Ground-state bootstrap of a Fermi–Pasta–Ulam–Tsingou chain with fixed ends

On the whole of ℝ², with ħ = 1, H = ½(p_x² + p_y²) + V and
  V = 0.1[x³ + (y − x)³ − y³] + 0.25[x⁴ + (y − x)⁴ + y⁴] − 0.5y².
Bound the ground energy E₀ on both sides.

Bounds, including derived ones, are rounded outwards (lower ones down, upper ones up). Widths, growth factors and percentages come from the printed numbers, and keep two significant digits.

Expanded, V = 0.5x⁴ − x³y + 1.5x²y² − xy³ + 0.5y⁴ + 0.3x²y − 0.3xy² − 0.5y². The partial derivatives of V are
  V_x = 2x³ − 3x²y + 3xy² − y³ + 0.6xy − 0.3y²
  V_y = −x³ + 3x²y − 3xy² + 2y³ + 0.3x² − 0.6xy − y
Stationarity, ⟨[H, O]⟩ = 0, gives
  O = xp_x: ⟨p_x²⟩ = 2⟨x⁴⟩ − 3⟨x³y⟩ + 3⟨x²y²⟩ − ⟨xy³⟩ + 0.6⟨x²y⟩ − 0.3⟨xy²⟩
  O = yp_y: ⟨p_y²⟩ = −⟨x³y⟩ + 3⟨x²y²⟩ − 3⟨xy³⟩ + 2⟨y⁴⟩ + 0.3⟨x²y⟩ − 0.6⟨xy²⟩ − ⟨y²⟩
  O = p_x: 2⟨x³⟩ − 3⟨x²y⟩ + 3⟨xy²⟩ − ⟨y³⟩ + 0.6⟨xy⟩ − 0.3⟨y²⟩ = 0
  O = p_y: −⟨x³⟩ + 3⟨x²y⟩ − 3⟨xy²⟩ + 2⟨y³⟩ + 0.3⟨x²⟩ − 0.6⟨xy⟩ − ⟨y⟩ = 0
So E₀ = ⟨ε⟩, with ε = 1.5x⁴ − 3x³y + 4.5x²y² − 3xy³ + 1.5y⁴ + 0.75x²y − 0.75xy² − y².

Every state has ⟨O†O⟩ ≥ 0, and the ground state also has ⟨O†[H, O]⟩ ≥ 0, as O cannot lower its energy. For O = ∂_x + W, with a polynomial W, these are ⟨P⟩ ≥ 0 and ⟨N⟩ ≥ 0, where
  P = xV_x + W² − W_x, N = ½V_xx − 2WV_x + 0.5|∇W|², and likewise in the other variables.

From below:
  O = ∂_x + 1.2x − 0.4y + 0.1x² + 0.1xy − 0.1y²: P₁ = 2.01x⁴ − 2.98x³y + 2.99x²y² − 1.02xy³ + 0.01y⁴ + 0.24x³ + 0.76x²y − 0.62xy² + 0.08y³ + 1.44x² − 0.96xy + 0.16y² − 0.2x − 0.1y − 1.2
  O = ∂_y − 0.4x + 0.8y + 0.1x² − 0.2xy: P₂ = 0.01x⁴ − 1.04x³y + 3.04x²y² − 3xy³ + 2y⁴ − 0.08x³ + 0.62x²y − 0.92xy² + 0.16x² − 0.64xy − 0.36y² + 0.2x − 0.8
  ε − 0.5P₁ − 0.5P₂ = 0.49x⁴ − 0.99x³y + 1.485x²y² − 0.99xy³ + 0.495y⁴ − 0.08x³ + 0.06x²y + 0.02xy² − 0.04y³ − 0.8x² + 0.8xy − 0.9y² + 0.05y + 1
This equals 0.53 + vᵀGv, where the positive pivots of G's Gaussian elimination show that it is a sum of squares:
  v = (y², xy, x², y, x, 1), G = [0.495, −0.495, 0.446, −0.02, −0.0041, −0.462; −0.495, 0.593, −0.495, 0.0141, 0.0383, 0.429; 0.446, −0.495, 0.49, −0.0083, −0.04, −0.43; −0.02, 0.0141, −0.0083, 0.024, −0.029, 0.025; −0.0041, 0.0383, −0.04, −0.029, 0.06, 0; −0.462, 0.429, −0.43, 0.025, 0, 0.47], pivots ≈ 0.50, 0.098, 0.064, 0.022, 0.014, 0.0071
Hence E₀ ≥ 0.53.

Give weight 1 to x and y and weight 2 to each momentum. Both conditions, for all O up to a total weight, and stationarity, for products of two such O, form a semidefinite program in the moments. Its least and greatest ⟨H⟩ bound E₀, and its duals are checked exactly. The width between the bounds is relative to the zero-point energy, E₀ − min V ≈ 1.21.

constraints | free moments | lower | upper | width | seconds
⟨V⟩ with position moments only | 14 | −0.2963 | none | — | 0.01
weight 2, without ⟨O†[H, O]⟩ ≥ 0 | 11 | 0.61 | none | — | 0.01
weight 2 (8 operators) | 15 | 0.61 | 1.31 | 0.58 | 0.02
weight 3 (16 operators) | 33 | 0.9075 | 0.962 | 0.045 | 0.07
weight 4 (30 operators) | 50 | 0.911929 | 0.91266 | 6.0×10⁻⁴ | 0.3
weight 5 (50 operators) | 83 | 0.91195478 | 0.9119561 | 1.1×10⁻⁶ | 2
weight 6 (80 operators) | 113 | 0.91195486 | 0.91195487 | 8.3×10⁻⁹ | 9

Trial states give E₀ ≤ 1.06 (Hartree product) and E₀ ≤ 0.91195487 (44 oscillator states a variable). The bootstrap's upper bound passes the first at weight 3.

With constraints left out at weight 4, each bound's distance from the opposite end of the best interval, [0.91195486, 0.91195487], grows by the factor in brackets:

restriction | lower | upper
momenta appear in no product | 0.900 (×460) | 1.28 (×520)
no product of two momenta | 0.91172 (×9.1) | 0.9133 (×1.9)
no O above weight 2 mixes variables | 0.893 (×730) | 0.955 (×61)
⟨O†[H, O]⟩ ≥ 0 only to weight 3, stationarity kept | 0.9076 (×170) | 0.962 (×71)
no O of weight 4 acts on y | 0.9087 (×130) | 0.947 (×50)

The same constraints bound other means. The further columns are uncertified.

mean of | certified at weight 4 | a loose optimum at weight 2, without ⟨O†[H, O]⟩ ≥ 0 | Hartree product state
x | [0.0188, 0.0202] | 0.036 | 0.023
y | [0.0066, 0.0086] | 0.026 | −0.028
x² | [0.39849, 0.39935] | 0.47 | 0.30
y² | [0.5034, 0.5051] | 0.74 | 0.37
xy | [0.17988, 0.18079] | 0.25 | −0.00064
x⁴ | [0.43833, 0.43910] | 0.44 | 0.25
p_x² | [0.76509, 0.76553] | 0.66 | 0.84

The covariance of x and y is in [0.17970, 0.18067], so they are correlated. A Gaussian with variances 0.3 and 0.35, centred at (0.02, −0.02), gives E₀ ≤ 1.073, above the best upper bound by 13% of the zero-point energy. The harmonic approximation min V + ½Σω, with min V ≈ −0.296 and ω ≈ 1.17, 1.93, gives 1.254, which is provably too high.